Lowest energy at 6 flux quanta per cell in a hexagonal lattice with plane group p6mm

A spinless charge in the infinite plane has H = (−i∇ − A)² + V, with

V = 0.1 C₁ + 0.05 C₂
C₁ = cos x + cos y + cos(x − y)
C₂ = cos(4x − 2y) + cos(2x − 4y) + cos(2x + 2y)

The coordinates are the phases bᵢ·r of the cell's reciprocal basis, so ∇² = ∂x² + ∂x∂y + ∂y², with energies in units of ħ²b₁²/2m. Reciprocal vectors G = (h, j) have integer entries, and |G|² = h² + hj + j². Lengths are in units of 1/b₁. The field B = curl A is uniform, and B times the cell's area is 2π × 6. Bound the bottom E₀ of the spectrum.

Bounds are rounded outwards (lower ones down, upper ones up) unless marked ≈, and the factors exp(−X/2) and √(1 − exp(−X)) below are rounded up. Percentages come from the printed numbers.

The cell's area is 4π²/√0.75, so B ≈ 0.82699334, and without V the Landau levels are (2n + 1)B. Term by term V ≥ −(0.1×3 + 0.05×3) = −0.45, and subdividing the cell proves V ≥ v = −0.183. Hence E₀ ≥ B + v ≥ 0.6439. By the diamagnetic inequality, E₀ is also at least its value with no field, which plane waves put above −0.0139. To mix the two, let K = (−i∇ − A)² ≥ B and write H = 0.9K + (0.1K + V). The bracket is at least the bottom of −0.1∇² + V, which plane waves put above −0.0663. So E₀ ≥ 0.9B − 0.0663 ≥ 0.6779, better than either.

Let P project on the lowest Landau level. It turns a wave exp(iG·r) into exp(−X/2) times a unitary, with X = |G|²/2B. These are the waves of V and V²:

wave | G² | sum of coefficients' sizes ≤ | X | exp(−X/2) ≤
C₁ | 1 | 3 | 0.6046 | 0.740
C₂ | 12 | 3 | 7.26 | 0.027
C₃ = cos(2x − y) + cos(x − 2y) + cos(x + y) | 3 | 3 | 1.814 | 0.404
C₄ = cos 2x + cos 2y + cos(2x − 2y) | 4 | 3 | 2.42 | 0.299
C₅ = cos(3x − 2y) + cos(3x − y) + cos(2x − 3y) + cos(2x + y) + cos(x − 3y) + cos(x + 2y) | 7 | 6 | 4.23 | 0.121
C₆ = cos(4x − 3y) + cos(4x − y) + cos(3x − 4y) + cos(3x + y) + cos(x − 4y) + cos(x + 3y) | 13 | 6 | 7.86 | 0.020
C₇ = cos(5x − 3y) + cos(5x − 2y) + cos(3x − 5y) + cos(3x + 2y) + cos(2x − 5y) + cos(2x + 3y) | 19 | 6 | 11.5 | 0.004
C₈ = cos 6x + cos 6y + cos(6x − 6y) | 36 | 3 | 21.8 | 0.001
C₉ = cos(8x − 4y) + cos(4x − 8y) + cos(4x + 4y) | 48 | 3 | 29.0 | 0.001

So ‖PVP‖ ≤ 0.3×0.74 + 0.15×0.027 = 0.22605. Each wave leaks out of the level with amplitude √(1 − exp(−X)), so the squared coupling to higher levels is at most (0.3×0.674 + 0.15×1)² ≤ 0.1241. It's also at most ‖PV²P‖, and
V² = 0.01875 + 0.01 C₁ + 0.0025 C₂ + 0.01 C₃ + 0.005 C₄ + 0.005 C₅ + 0.005 C₆ + 0.005 C₇ + 0.0025 C₈ + 0.00125 C₉
makes that at most 0.01875 + 0.03×0.74 + 0.0075×0.027 + 0.03×0.404 + 0.015×0.299 + 0.03×0.121 + 0.03×0.02 + 0.03×0.004 + 0.0075×0.001 + 0.00375×0.001 ≤ 0.0622. The two blocks of H are at least B − 0.22605 ≥ 0.60094 and 3B + v ≥ 2.29798. The 2×2 matrix with that diagonal and squared coupling 0.0622 gives E₀ ≥ 0.5650, which is no improvement. From above, the level's Gaussian state damps each wave by exp(−X). Centred at (2/3, 4/3)π, where C₁ ≈ −1.50 and C₂ ≈ 3.00, it gives E₀ ≤ 0.7452.

The unitaries for (1, 0) and (0, 1) commute up to exp(±2πi × 1/6), so they reduce to 6×6 clock and shift matrices, times phases exp(iθ₁) and exp(iθ₂). Now let P keep N levels. At each θ, Ritz's method gives an upper bound. Any E < (2N + 1)B + v is a lower one if no eigenvalue falls below it on subtracting [PV²P − (PVP)²]/[(2N + 1)B + v − E] (Schur). The best state's energy is stationary in θ, so a grid of half-spacing δ misses it by at most ½Σ|V(G)|(|h| + |j|)²δ² ≈ 2.50δ², an allowance that the lower bounds include.

N | (2N + 1)B + v | E₀ ≥ | E₀ ≤ | width/(B − E₀) | allowance for θ | time
1 | 2.30 | 0.7258 | 0.7288 | 3.0% | 2.6×10⁻⁵ | 1.7 s
2 | 3.95 | 0.7272 | 0.7287 | 1.5% | 2.6×10⁻⁵ | 1.7 s
4 | 7.26 | 0.72787 | 0.72847 | 0.61% | 2.6×10⁻⁵ | 2.7 s
8 | 13.88 | 0.72809 | 0.72822 | 0.13% | 2.6×10⁻⁵ | 7.2 s
14 | 23.80 | 0.728118 | 0.728147 | 0.029% | 2.6×10⁻⁵ | 16 s

So 0.728118 ≤ E₀ ≤ 0.728147, and the lattice lowers the energy by between 0.098846 and 0.098876. The lowest level's upper bound alone finds 99% of the proved 0.098846. At other fields:

flux quanta | B | E₀ | B − E₀
0 | 0 | [−0.0139, −0.0138] | [0.0138, 0.0139]
3 | 0.413497 | [0.3300, 0.3302] | [0.0832, 0.0835]
6 | 0.82699334 | [0.728118, 0.728147] | [0.098846, 0.098876]
12 | 1.65399 | [1.5434, 1.5436] | [0.1103, 0.1106]